Partition function of an Ising spin glass on an antiprism over an 8-gon

Spins σ = ±1 on sites a to p have H = −ΣJσσ′ over 32 bonds.
J = 1: ab, bp, de, ef, fg, gh, gi, hi, ij, kl, km, lm, mo, np
J = −1: ac, ao, ap, bc, bd, cd, ce, df, eg, fh, hj, ik, jk, jl, ln, mn, no, op
Bound ln Z at kT = 2.

Bounds are rounded outwards (lower ones down, upper ones up), and the gaps between them come from the printed numbers.

As a trial state, keep only the tree ab, ac, cd, ce, df, eg, gh, gi, ik, jk, kl, lm, mn, no, np. Correlations multiply along it, with t = tanh(1/2) = 0.4621, so the other bonds' J⟨σσ⟩ are: ao via cegiklmn, −t⁹; ap via cegiklmn, t⁹; bc via a, t²; bd via ac, −t³; bp via acegiklmn, −t¹⁰; de via c, t²; ef via cd, −t³; fg via dce, t⁴; fh via dceg, −t⁵; hi via g, t²; hj via gik, −t⁴; ij via k, t²; jl via k, t²; km via l, t²; ln via m, t²; mo via n, t²; op via n, t². Gibbs–Bogoliubov adds (9t² − 2t³ − t⁵ − t¹⁰)/T to 16 ln 2 + 15 ln cosh(1/2), so ln Z ≥ 13.743. Retuning the tree's correlations gives 14.443, with lm moving most, to 0.88.

If a random tree contains each bond with probability ρ, then H is the mean of tree models with couplings J/ρ, and convexity bounds ln Z from above. With the three trees
ao, bc, bd, de, eg, fg, fh, gi, ik, jl, kl, km, mn, np, op
ab, ac, ao, bp, cd, ce, df, eg, hi, ij, jk, km, ln, mn, mo
ab, ap, bc, bd, ce, ef, fh, gh, hi, hj, jl, kl, lm, no, np
equally likely, ln Z ≤ 16 ln 2 + (26/3) ln cosh(3/4) + (19/3) ln cosh(3/2) ≤ 18.747. Over all 15,586,704 spanning trees, ρ is the effective resistance: about 0.43 on ab, ap, bc, cd, de, ef, fg, gh, hi, ij, jk, kl, lm, mn, no, op; about 0.50 on ac, ao, bd, bp, ce, df, eg, fh, gi, hj, ik, jl, km, ln, mo, np. The unrounded values give 18.390.

Any n sites can hold Σρ ≤ n − 1, and within that limit the best ρ evens out |J|/ρ. The densest part is the whole graph, with Σ|J| = 32 for 15 tree bonds. So ln Z ≤ 16 ln 2 + 15 ln cosh(16/15) ≤ 18.373, whatever the signs.

Splitting Z by the relative signs of some spins merges them into one, which feels the sum of their fields. Each line bounds one branch's ln Z with its own best ρ, after any constant ΣJσσ′/T among the merged spins.
a = p: field 2b − c + n − 2o; −1/2 + 15 ln 2 + 14 ln cosh(31/28) ≤ 17.1445
a = −p: field −c − n; 1/2 + 15 ln 2 + 14 ln cosh(27/28) ≤ 16.5932
a = p = d: field b − 2c + e − f + n − 2o; −1/2 + 14 ln 2 + 12 ln cosh(9/8) + ln cosh(1) ≤ 16.0226
a = p = −d: field 3b − e + f + n − 2o; −1/2 + 14 ln 2 + ln cosh(3/2) + 11 ln cosh(12/11) + ln cosh(1) ≤ 16.0447
a = −p = d: field −b − 2c + e − f − n; 1/2 + 14 ln 2 + 11 ln cosh(23/22) + 2 ln cosh(1) ≤ 16.2287
a = −p = −d: field b − e + f − n; 1/2 + 14 ln 2 + 11 ln cosh(1) + 2 ln cosh(3/4) ≤ 15.4922
a = p = d = e: field b − 3c − g + n − 2o; 13 ln 2 + ln cosh(3/2) + 9 ln cosh(19/18) + 2 ln cosh(1) ≤ 15.02442
a = p = d = −e: field b − c − 2f + g + n − 2o; −1 + 13 ln 2 + 10 ln cosh(23/20) + 2 ln cosh(3/4) ≤ 14.05143
a = p = −d = e: field 3b − c + 2f − g + n − 2o; −1 + 13 ln 2 + ln cosh(3/2) + 10 ln cosh(23/20) + ln cosh(1) ≤ 14.82412
a = p = −d = −e: field 3b + c + g + n − 2o; 13 ln 2 + ln cosh(3/2) + 9 ln cosh(19/18) + 2 ln cosh(1) ≤ 15.02442
a = −p = d = e: field −b − 3c − g − n; 1 + 13 ln 2 + ln cosh(3/2) + ln cosh(1) + 10 ln cosh(19/20) ≤ 15.26254
a = −p = d = −e: field −b − c − 2f + g − n; 13 ln 2 + 9 ln cosh(19/18) + ln cosh(1) + 2 ln cosh(3/4) ≤ 14.25173
a = −p = −d = e: field b − c + 2f − g − n; 13 ln 2 + 9 ln cosh(19/18) + ln cosh(1) + 2 ln cosh(3/4) ≤ 14.25173
a = −p = −d = −e: field b + c + g − n; 1 + 13 ln 2 + 10 ln cosh(19/20) + 2 ln cosh(3/4) ≤ 14.48985
The table sums Z over these branches and those of further splits, giving each its own retuned tree for the lower bound. The spins are picked greedily for the upper bound, in an untimed search. Gaps are relative to ln Z − 16 ln 2, which by enumeration is 4.003.
spins merged | ln Z ≥ | ln Z ≤ | gap | time
ap | 14.492 | 17.600 | 78% | 0.2 s
apd | 14.512 | 17.368 | 71% | 0.3 s
apde | 14.639 | 16.812 | 54% | 0.6 s
apdeb | 14.681 | 16.613 | 48% | 1 s
apdebf | 14.740 | 16.427 | 42% | 2 s
apdebfg | 14.802 | 16.129 | 33% | 3 s
apdebfgj | 14.940 | 15.977 | 26% | 5 s

Of 16 rings of 3 bonds, abp, aop, bcd, def, efg, fgh and hij are frustrated; of 16 rings of 4 bonds, abdc, acbp, aonp, bced, cdfe, fgih, ghji and hikj are frustrated. Enumeration gives the levels −20 (×52), −16 (×380), −12 (×2028), −8 (×6664), … and ln Z = 15.093. Bethe's choice ρ = 1 gives 14.934, which the bounds already show to be too low. At other temperatures, without branching, ln Z is bounded as follows.
T | tree ≥ | exact | reweighted ≤
8 | 11.22 | 11.34 | 11.62
4 | 11.75 | 12.11 | 13.13
1 | 23.03 | 24.09 | 32.91
1/2 | 42.35 | 43.95 | 64.70